The Hartree–Fock weight in phosphine, from energy moments

Phosphine, PH₃, has three equal bonds from P, spaced evenly about the z axis at the polar angle ∠HPz, one of them in the yz plane. It has P–H = 1.43 Å and ∠HPz = 57°. Ĥ is the Coulomb Hamiltonian of 8 electrons (10 more are frozen) in 7 orbitals: 4a₁² 2e⁴ 5a₁² of Hartree–Fock (RHF) in cc-pVDZ, and the 3 virtual combinations closest to the STO-3G space. Its rounded integrals define a finite-basis problem, not the continuum one. Energies are in mEh, with totals counted from E(RHF) = −342.470 Eh. The Fock levels are 4a₁ −853 (63% on P), 2e −515 (59% on H), 5a₁ −387 (86% on P), 3e 392 (59% on P) and 6a₁ 528 (51% on P). Percentages are uncertified weights of orbitals on sets of like atoms and, below, of vectors in excitations i → a of the RHF determinant (only the largest are listed).

ψ is the lowest of 260 ¹A′ states (in Cs), with energy E₀. Bound w = |⟨Φ|ψ⟩|², for the RHF determinant Φ, from its Lanczos coefficients a_k (diagonal) and b_k, which encode its energy moments, and a sharp floor under the second level. Bounds are rounded outwards. Widths are taken from the printed bounds; other table entries, intermediate steps and diagnostics use unrounded values.

As exceptions, (V/D)², the share of the variance and the share of the slack come from the printed numbers.

The second ¹A′ level (88% 5a₁ → 3e), rounded down, is β = 426. A verified Cholesky factorization of Ĥ − β plus a rank-one term proves that only ψ lies below it (this step needs the whole matrix, and is not timed below). So w is Φ's whole weight below 426. These are the heaviest excitations in ψ, each with the norm V and mean energy D of its part of ĤΦ, and the first-order weight (V/D)² (all uncertified):
excitation | coupling V | energy D | (V/D)² | weight in ψ
2e² → 3e² | 139 | 1234 | 0.013 | 0.013
4a₁ 2e → 3e 6a₁ | 102 | 1742 | 0.0034 | 0.0047
2e 5a₁ → 3e 6a₁ | 73 | 1222 | 0.0036 | 0.0041
2e² → 3e 6a₁ | 69 | 1329 | 0.0027 | 0.0032
5a₁² → 3e² | 63 | 1040 | 0.0037 | 0.0031

Their V² make up 70% of the variance, b₁² = 250.03². With a₁ = 0, Cantelli's inequality gives w ≥ 426²/(426² + 250.03²) ≈ 0.743. Next, a₂ = 1375.34, so the Ritz values are 687.67 ∓ √(687.67² + 250.03²) = −44.04 and 1419.38. As E₀ is below the first, averaging (Ĥ − 1419.38)² in Φ gives w ≤ (250.03² + 1419.38²)/1463.42² ≈ 0.970 (Gauss). For the other side, the pivots of the Lanczos matrix minus β start from d₁ = −426, with d₂ = 1375.34 − 426 + 250.03²/426 = 1096.1. Closing the chain with a* = β + b₂²/d₂ = 426 + 446.39²/1096.1 = 607.8 makes β an eigenvalue, with the levels −55.3, 426 and 1612.5 (Gauss–Radau) and the lowest eigenvector (1, −0.2212, 0.1489). No spectrum with these moments has less weight below β (Chebyshev–Markov–Stieltjes), so w ≥ 1/(1 + 0.2212² + 0.1489²) ≈ 0.933.

Repeating this for 7 steps (1 ms to find a_k and b_k), the lowest levels also enclose E₀ (Lehmann, Ritz). The last column uses the uncertified w = 0.96329:
k | a_k | b_k | d_k | a* | E₀ ≥ | E₀ ≤ | w ≥ | w ≤ | width/(1 − w)
1 | 0 | 250 | −426 | 279 | −146.8 | 0 | 0.743 | 1 | 7.0
2 | 1375 | 446 | 1096 | 608 | −55.4 | −44.0 | 0.933 | 0.970 | 1.0
3 | 2167 | 735 | 1559 | 772 | −48.3 | −46.9 | 0.9589 | 0.9647 | 0.16
4 | 2369 | 917 | 1597 | 953 | −47.50 | −47.27 | 0.9625 | 0.9637 | 0.033
5 | 2595 | 1114 | 1643 | 1181 | −47.379 | −47.329 | 0.96313 | 0.96344 | 0.0084
6 | 2359 | 1039 | 1178 | 1343 | −47.361 | −47.347 | 0.963250 | 0.963345 | 0.0026
7 | 2138 | 843 | 795 | 1320 | −47.3572 | −47.3540 | 0.963274 | 0.963303 | 0.00079

At k = 3, 76% of the slack is in the lower bound, whose spectrum puts 0.010 at 426. The true second level has no weight, and the heaviest excited levels have 0.0069 at 1017 (59% 2e 5a₁ → 3e²), 0.0068 at 1148 (42% 2e² → 3e²) and 0.0054 at 1191 (37% 2e 5a₁ → 3e 6a₁), uncertified. Lowering β to 189 or 47 would leave w ≥ 0.947 or 0.883. Knowing E₀ = −47.36 would give Eckart's w ≥ 426/473.36 ≈ 0.899, and Gordon's w ≤ 1/(1 + (47.36/250.03)²) ≈ 0.966, and then [0.9588, 0.9637] at k = 2, [0.96277, 0.96337] at k = 3 and [0.96320, 0.96332] at k = 4.

Varying ∠HPz, with new orbitals each time:
∠HPz | b₁ | a₂ | b₂ | β | w ≥ (Cantelli) | w at k = 2 | w later | heaviest excitation
57° | 250 | 1375 | 446 | 426 | 0.743 | [0.933, 0.970] | [0.9625, 0.9637] at k = 4 | 1.3% 2e² → 3e²
65° | 249 | 1376 | 432 | 421 | 0.741 | [0.935, 0.971] | [0.9604, 0.9655] at k = 3 | 1.1% 2e² → 3e²
75° | 249 | 1364 | 434 | 318 | 0.620 | [0.916, 0.970] | [0.9621, 0.9638] at k = 4 | 0.92% 2e² → 3e²
85° | 247 | 1363 | 440 | 230 | 0.463 | [0.884, 0.971] | [0.9606, 0.9637] at k = 4 | 0.85% 4a₁ 2e → 6a₁ 3e